Three charges: finding a lower bound with a short, complete proof

Particles 1 and 2 move with masses 1 and 10 and charges −1 and −1, around a fixed particle 3 of charge 2. The distances of 1 and 2 from 3 are a and b, and from each other u. Throughout, ∇² stands for Σ∇ᵢ²/mᵢ and ∇f·∇g for Σ∇ᵢf·∇ᵢg/mᵢ, summed over the moving particles. E is the ground-state energy. In units with ħ = 1, in which the Coulomb energy of unit charges at unit distance is 1,
  H = −∇²/2 + V, with V = −2/a − 2/b + 1/u.
A large variational calculation gives a computed E, which guides the searches but is not used in the proofs. The task is to prove a lower bound without a basis set, and to find an upper bound.

The configurations are |a − b| ≤ u ≤ a + b. The cosines of the triangle's angles at 1, 2 and 3 are c₁ = (a² + u² − b²)/(2au), c₂ = (b² + u² − a²)/(2bu) and c = (a² + b² − u²)/(2ab). The lowest state is unique and has no nodes, so it is a function of a, b and u. With Δ = ∇²,
  |∇a|² = 1, |∇b|² = 1/10, |∇u|² = 11/10, ∇a·∇b = 0, ∇a·∇u = c₁, ∇b·∇u = c₂/10, Δa = 2/a, Δb = 1/(5b), Δu = 11/(5u).

The local energy of φ = exp(−S) is
  W = Hφ/φ = V + ΔS/2 − |∇S|²/2.
For any state ψ of this form, integration by parts gives ⟨ψ|H − W|ψ⟩ = ∫|∇ψ − ψ∇φ/φ|²/2 ≥ 0, so E ≥ inf W (Barta's inequality). Here S must be finite inside the region. It may have cusps, but no kink across a surface, which would add a delta function to W. To be checked by hand, the proof must be short, so allow at most 30 terms in the numerator of W minus a constant, as one fraction in a, b and u. Limits are for ε → 0⁺. Proved bounds are rounded outwards.

A beam search adds simple terms to S one at a time, within that limit, with constants sized from the variational calculation. At each step it keeps up to three forms of S, judged by their gap to the computed E and the length of the numerator, and in all it tries about 40. The steps below retrace the winning form, and show in hindsight that all but the last fall short of the final bound. Each new term is compared with others that are picked afterwards, from those that do clearly worse, or from the best few of those that are too long for the search.

Start with S = αa + βb, for which
  W = (α − 2)/a + (β − 20)/(10b) + 1/u − α²/2 − β²/20.
A search over simple configurations finds a few that bound inf W from above.
  At a = 1/ε + ε, b = ε, u = 1/ε (particle 2 at 3, particle 1 far away, in line on the same side of 3), εW tends to C₁ = β/10 − 2, which must not be negative.
  At a = ε, b = 0.1 + ε, u = 0.1 (particle 1 at 3, in line on the same side of 3), εW tends to C₂ = α − 2, which must not be negative.
  At a = 1/ε, b = 2/ε, u = 1/ε (both far away, in line on the same side of 3), W tends to W₁ = −α²/2 − β²/20.
So inf W ≤ W₁ + 18C₁ + 2C₂ = −α²/2 − β²/20 + 2α + 9β/5 − 40 = −109/5 − (α − 2)²/2 − (β − 18)²/20. Whatever the coefficients, that is at most −21.8.

Some candidates for a term γf, with all the coefficients optimized (computed):
  f | terms in the numerator | best γ | inf W
  (a − b)²/(1 + a + b)² | 70 | no gain (meaning under about 1% of what is left to gain)
  ab/(a + b) | 16 | 0.98 | −21.07
The winning form has f = ab/(a + b), for which Δf = (a⁴ + 10b⁴)/(5ab(a + b)³), so that S = αa + βb + γab/(a + b).
The optimum has α ≈ 1.46, β ≈ 19.0 and γ ≈ 0.976. To leave room to round the coefficients, aim for E ≥ −21.1. No short proof of that is found, so settle for E ≥ −21.3.

Round the coefficients to fractions one at a time, optimizing the rest again. Repeat with larger denominators, and keep the shortest proof found. With S = 3a/2 + 19b + ab/(a + b),
  ∂S/∂a = 3/2 + b/(a + b) − ab/(a + b)² = (3a² + 6ab + 5b²)/(2(a + b)²)
  ∂S/∂b = 19 + a/(a + b) − ab/(a + b)² = (20a² + 38ab + 19b²)/(a + b)²
  ∂S/∂u = 0
  ΔS = 3/a + 19/(5b) + a/(5b(a + b)) + 2b/(a(a + b)) − 2a/(5(a + b)²) − 4b/(a + b)² + 11ab/(5(a + b)³)
Multiply W + 21.3 by D = 40abu(a + b)⁴, which is positive, one part at a time:
  D(V + 21.3) = 40a⁵b − 80a⁵u + 160a⁴b² − 400a⁴bu + 240a³b³ − 800a³b²u + 160a²b⁴ − 800a²b³u + 40ab⁵ − 400ab⁴u − 80b⁵u + 852a⁵bu + 3408a⁴b²u + 5112a³b³u + 3408a²b⁴u + 852ab⁵u
  DΔS/2 = 80a⁵u + 368a⁴bu + 696a³b²u + 664a²b³u + 356ab⁴u + 100b⁵u
  D|∇S|²/2 = 5abu(3a² + 6ab + 5b²)² + 2abu(20a² + 38ab + 19b²)²
    = 845a⁵bu + 3220a⁴b²u + 4738a³b³u + 3188a²b⁴u + 847ab⁵u
  N = D(W + 21.3) = 40a⁵b + 160a⁴b² − 32a⁴bu + 240a³b³ − 104a³b²u + 160a²b⁴ − 136a²b³u + 40ab⁵ − 44ab⁴u + 20b⁵u + 7a⁵bu + 188a⁴b²u + 374a³b³u + 220a²b⁴u + 5ab⁵u
Take out squares, and factors that can't be negative in any configuration:
  N = b³(3a + 4u)(a − 2b)² + 3a²b²(b − 2a)² + 4ab(8a³ + 26a²b + 35ab² + 7b³)(a + b − u) + 8a⁵b + 12a⁴b² + 5a³b³ + a²b⁴ + 4b⁵u + 7a⁵bu + 188a⁴b²u + 374a³b³u + 220a²b⁴u + 5ab⁵u
In the final forms, every term is a product of squares and of factors that are nonnegative in the allowed ranges, so W ≥ −21.3 everywhere, and E ≥ −21.3.

For an upper bound, try ψ = P exp(−S), with S = αa + βb + γu and P a polynomial. With the parameters optimized (computed), a constant polynomial gives −20.505. Add up to three more terms, one at a time, for as long as each closes at least 5% of the gap to the computed E and leaves the working short.
For the first of them, eight candidates are tried. The best, (a − b)², would give −20.505, which gains too little, so it is not kept.

Take S = 9a/8 + 20b − u/9 and P = 1. By the variational principle E ≤ ⟨W⟩, where ⟨X⟩ is the mean of X with weight exp(−2S). Here
  W = V + ΔS/2 − |∇S|²/2 = −7/(8a) + 79/(90u) − 1069957/51840 + c₁/8 + 2c₂/9
Put a = q + v, b = q + w and u = v + w. The volume element is proportional to (q + v)(q + w)(v + w), with q from 0 to ∞, v from 0 to ∞ and w from 0 to ∞. Every integrand is then a polynomial times an exponential, and ∫qⁿ exp(−kq) = n!/kⁿ⁺¹. This gives ⟨1/a⟩ ≈ 1.014, ⟨1/u⟩ ≈ 1.009, ⟨c₁⟩ ≈ 0.9955 and ⟨c₂⟩ ≈ 0.05599.
With the exact means, ⟨W⟩ ≈ −20.5048, which proves E ≤ −20.504.

Together, −21.3 ≤ E ≤ −20.504, a window of 0.796. The continuum starts at −20, so the state is bound.